Order of two Bloch levels at Y in an orthorhombic lattice with space group Pcca

A particle in the infinite continuum has H = −∇² + V, with

V = C₁ − 3 C₂ + 2.5 C₃
C₁ = cos y
C₂ = cos x sin y sin z
C₃ = sin 2x sin y cos z

The coordinates are the phases bᵢ·r of the cell's reciprocal basis, so ∇² = ∂x² + 1.5∂y² + 0.5∂z², with energies in units of ħ²b₁²/2m. Reciprocal vectors G = (h, j, l) have integer entries, and |G|² = h² + 1.5j² + 0.5l².

At Bloch vector k = (0, 1/2, 0), sector A is even under (x, y, z) → (−x + π, y, z + π), (−x, −y, −z) and (x, −y, z + π). Sector B is even under (−x + π, y, z + π) and (x + π, y, −z), and odd under (x, −y, z + π). Bound their lowest levels, E_A and E_B, and Δ = E_B − E_A.

Bounds are rounded outwards (lower ones down, upper ones up). Percentages, and bounds on Δ for this V, come from the printed numbers.

Term by term V ≥ −(1×1 + 3×1 + 2.5×1) = −6.5, and subdividing the cell proves V ≥ v = −3.55.

Sector A has symmetrized waves of kinetic energy 0.375, 1.875, 2.375, …, of which 16 are needed.

function | kinetic energy t | mean square
f₁ = cos(y/2) | 0.375 | 1/2
f₂ = cos x sin(y/2) sin z | 1.875 | 1/8
f₃ = cos(y/2) cos 2z | 2.375 | 1/4
f₄ = sin x cos(y/2) sin 2z | 3.375 | 1/8
f₅ = cos(3y/2) | 3.375 | 1/2
f₆ = cos 2x cos(y/2) | 4.375 | 1/4
f₇ = sin 2x sin(y/2) cos z | 4.875 | 1/8
f₈ = cos x sin(3y/2) sin z | 4.875 | 1/8
f₉ = cos(3y/2) cos 2z | 5.375 | 1/4
f₁₀ = cos 2x cos(y/2) cos 2z | 6.375 | 1/8
f₁₁ = sin x cos(3y/2) sin 2z | 6.375 | 1/8
f₁₂ = cos 2x cos(3y/2) | 7.375 | 1/4
f₁₃ = sin 2x sin(3y/2) cos z | 7.875 | 1/8
f₁₄ = cos 2x cos(3y/2) cos 2z | 9.375 | 1/8
f₁₅ = sin 3x cos(y/2) sin 2z | 11.375 | 1/8
f₁₆ = sin 3x cos(3y/2) sin 2z | 14.375 | 1/8

C₁f₁ = (1/2) f₁ + (1/2) f₅
C₂f₁ = (1/2) f₂ + (1/2) f₈
C₃f₁ = (1/2) f₇ + (1/2) f₁₃
Vf₁ = 0.5 f₁ − 1.5 f₂ + 0.5 f₅ + 1.25 f₇ − 1.5 f₈ + 1.25 f₁₃
C₁f₂ = −(1/2) f₂ + (1/2) f₈
C₂f₂ = (1/8) f₁ − (1/8) f₃ − (1/8) f₅ + (1/8) f₆ + (1/8) f₉ − (1/8) f₁₀ − (1/8) f₁₂ + (1/8) f₁₄
C₃f₂ = (1/8) f₄ − (1/8) f₁₁ + (1/8) f₁₅ − (1/8) f₁₆
Vf₂ = −0.375 f₁ − 0.5 f₂ + 0.375 f₃ + 0.3125 f₄ + 0.375 f₅ − 0.375 f₆ + 0.5 f₈ − 0.375 f₉ + 0.375 f₁₀ − 0.3125 f₁₁ + 0.375 f₁₂ − 0.375 f₁₄ + 0.3125 f₁₅ − 0.3125 f₁₆

So f₁ has energy θ = 0.375 + 0.5 = 0.875, and squared couplings (after normalization) w₂ = 1.5²/4 = 0.5625, w₅ = 0.5² = 0.25, w₇ = 1.25²/4 = 0.390625, w₈ = 1.5²/4 = 0.5625 and w₁₃ = 1.25²/4 = 0.390625. Orthogonal to f₁ and f₂, H ≥ t + v ≥ 2.375 − 3.55 = −1.175. So E = −1.4 is a lower bound if the Schur complement of H − E on f₁ and f₂ is nonnegative. Each other function lowers that by at most the product of its couplings over t + v − E, which leaves 1/2 × [[a, b], [b, c]], with
a = 2.275 − 0.25/1.225 − 0.953125/2.725 − 0.390625/5.725 ≥ 1.652
c = 0.69375 − 0.0703125/0.225 − (169/1024)/1.225 − 0.0703125/2.225 − 0.0625/2.725 − 0.0703125/3.225 − (61/1024)/4.225 − 0.0703125/5.225 − (9/256)/7.225 − (25/1024)/9.225 − (25/1024)/12.225 ≥ 0.133
|b| = |−0.375 − 0.1875/1.225 + 0.1875/2.725| ≤ 0.46
As a > 0 and ac ≥ b², E_A ≥ −1.4. From above, f₁ + u f₂ has energy (0.875 − 0.75 u + 0.34375 u²)/(1 + 0.25 u²), and u = 1.4 gives E_A ≤ 0.34.

Sector B starts at t = 0.375, 1.875, 2.375, …, of which 16 are needed.

function | t | mean square
g₁ = sin(y/2) | 0.375 | 1/2
g₂ = cos x cos(y/2) sin z | 1.875 | 1/8
g₃ = sin(y/2) cos 2z | 2.375 | 1/4
g₄ = sin x sin(y/2) sin 2z | 3.375 | 1/8
g₅ = sin(3y/2) | 3.375 | 1/2
g₆ = cos 2x sin(y/2) | 4.375 | 1/4
g₇ = sin 2x cos(y/2) cos z | 4.875 | 1/8
g₈ = cos x cos(3y/2) sin z | 4.875 | 1/8
g₉ = sin(3y/2) cos 2z | 5.375 | 1/4
g₁₀ = cos 2x sin(y/2) cos 2z | 6.375 | 1/8
g₁₁ = sin x sin(3y/2) sin 2z | 6.375 | 1/8
g₁₂ = cos 2x sin(3y/2) | 7.375 | 1/4
g₁₃ = sin 2x cos(3y/2) cos z | 7.875 | 1/8
g₁₄ = cos 2x sin(3y/2) cos 2z | 9.375 | 1/8
g₁₅ = sin 3x sin(y/2) sin 2z | 11.375 | 1/8
g₁₆ = sin 3x sin(3y/2) sin 2z | 14.375 | 1/8

C₁g₁ = −(1/2) g₁ + (1/2) g₅
C₂g₁ = (1/2) g₂ − (1/2) g₈
C₃g₁ = (1/2) g₇ − (1/2) g₁₃
Vg₁ = −0.5 g₁ − 1.5 g₂ + 0.5 g₅ + 1.25 g₇ + 1.5 g₈ − 1.25 g₁₃
C₁g₂ = (1/2) g₂ + (1/2) g₈
C₂g₂ = (1/8) g₁ − (1/8) g₃ + (1/8) g₅ + (1/8) g₆ − (1/8) g₉ − (1/8) g₁₀ + (1/8) g₁₂ − (1/8) g₁₄
C₃g₂ = (1/8) g₄ + (1/8) g₁₁ + (1/8) g₁₅ + (1/8) g₁₆
Vg₂ = −0.375 g₁ + 0.5 g₂ + 0.375 g₃ + 0.3125 g₄ − 0.375 g₅ − 0.375 g₆ + 0.5 g₈ + 0.375 g₉ + 0.375 g₁₀ + 0.3125 g₁₁ − 0.375 g₁₂ + 0.375 g₁₄ + 0.3125 g₁₅ + 0.3125 g₁₆

Here θ = 0.375 − 0.5 = −0.125, and w₂ = 1.5²/4 = 0.5625, w₅ = 0.5² = 0.25, w₇ = 1.25²/4 = 0.390625, w₈ = 1.5²/4 = 0.5625 and w₁₃ = 1.25²/4 = 0.390625. Keeping g₁ and g₂, with E = −1.32 below 2.375 − 3.55:
a = 1.195 − 0.25/1.145 − 0.953125/2.645 − 0.390625/5.645 ≥ 0.547
c = 0.92375 − 0.0703125/0.145 − (169/1024)/1.145 − 0.0703125/2.145 − 0.0625/2.645 − 0.0703125/3.145 − (61/1024)/4.145 − 0.0703125/5.145 − (9/256)/7.145 − (25/1024)/9.145 − (25/1024)/12.145 ≥ 0.178
|b| = |−0.375 + 0.1875/1.145 − 0.1875/2.645| ≤ 0.283
As a > 0 and ac ≥ b², E_B ≥ −1.32. From above, g₁ + u g₂ has energy (−0.125 − 0.75 u + 0.59375 u²)/(1 + 0.25 u²), and u = 0.55 gives E_B ≤ −0.33.

So far −1.66 ≤ Δ ≤ 1.07, which leaves the order open. Now let P project on a sector's n functions of least kinetic energy, listed above or not. Ritz's upper bound ignores the rest. Schur's lower bound keeps the couplings to them, but lowers V to −3.55 among them. Aronszajn's lowers W = V + 3.55 ≥ 0 to WP(PWP)⁻¹PW, and also bounds the second level, which Temple's inequality needs.

sector | n | Ritz (upper) | Schur | Aronszajn | Temple | (upper − best lower)/splitting | time
A | 1 | 0.88 | −1.93 | −1.76 | no bound | 557% | 5 ms
A | 3 | 0.30 | −1.01 | −0.74 | no bound | 219% | 5 ms
A | 8 | −0.06 | −0.26 | −0.23 | −0.76 | 36% | 6 ms
A | 20 | −0.144 | −0.178 | −0.175 | −0.345 | 6.5% | 7 ms
A | 45 | −0.1678 | −0.1691 | −0.1691 | −0.1819 | 0.27% | 12 ms
A | 100 | −0.168873 | −0.168885 | −0.168885 | −0.169101 | 0.0025% | 32 ms
A | 222 | −0.16888340 | −0.16888345 | −0.16888346 | −0.16888481 | 1.1×10⁻⁵% | 0.1 s
B | 1 | −0.12 | −2.07 | −1.85 | no bound | 365% | 5 ms
B | 3 | −0.34 | −1.02 | −0.91 | −21.48 | 120% | 5 ms
B | 8 | −0.576 | −0.686 | −0.675 | −0.927 | 21% | 6 ms
B | 20 | −0.633 | −0.647 | −0.646 | −0.705 | 2.7% | 7 ms
B | 45 | −0.64242 | −0.64342 | −0.64339 | −0.65207 | 0.20% | 12 ms
B | 100 | −0.6432634 | −0.6432700 | −0.6432699 | −0.6433794 | 0.0014% | 29 ms

Hence −0.47438650 ≤ Δ ≤ −0.47437995, and B is lower. Among all the levels at this k (uncertified), E_B is band 1.

First-order perturbation theory gives Δ = −1. Second order gives 0.875 − 0.5625/1.5 − 0.25/3 − 0.953125/4.5 − 0.390625/7.5 ≈ 0.153 for A, which is provably too high, by about 68% of |Δ|. For B it gives −0.125 − 0.5625/1.5 − 0.25/3 − 0.953125/4.5 − 0.390625/7.5 ≈ −0.847, which is provably too low, by about 43% of |Δ|.

By Hellmann–Feynman, ⟨C⟩ is a level's slope in that term's amplitude. The means in the converged states are uncertified, and the last column is proved.

term | mean in f₁ | in state A | in g₁ | in state B | Δ without the term
C₁ | 1/2 | −0.07 | −1/2 | −0.49 | [−0.000001, 0.000001]
C₂ | 0 | 0.41 | 0 | 0.24 | [−0.891, −0.890]
C₃ | 0 | −0.10 | 0 | −0.09 | [−0.489, −0.488]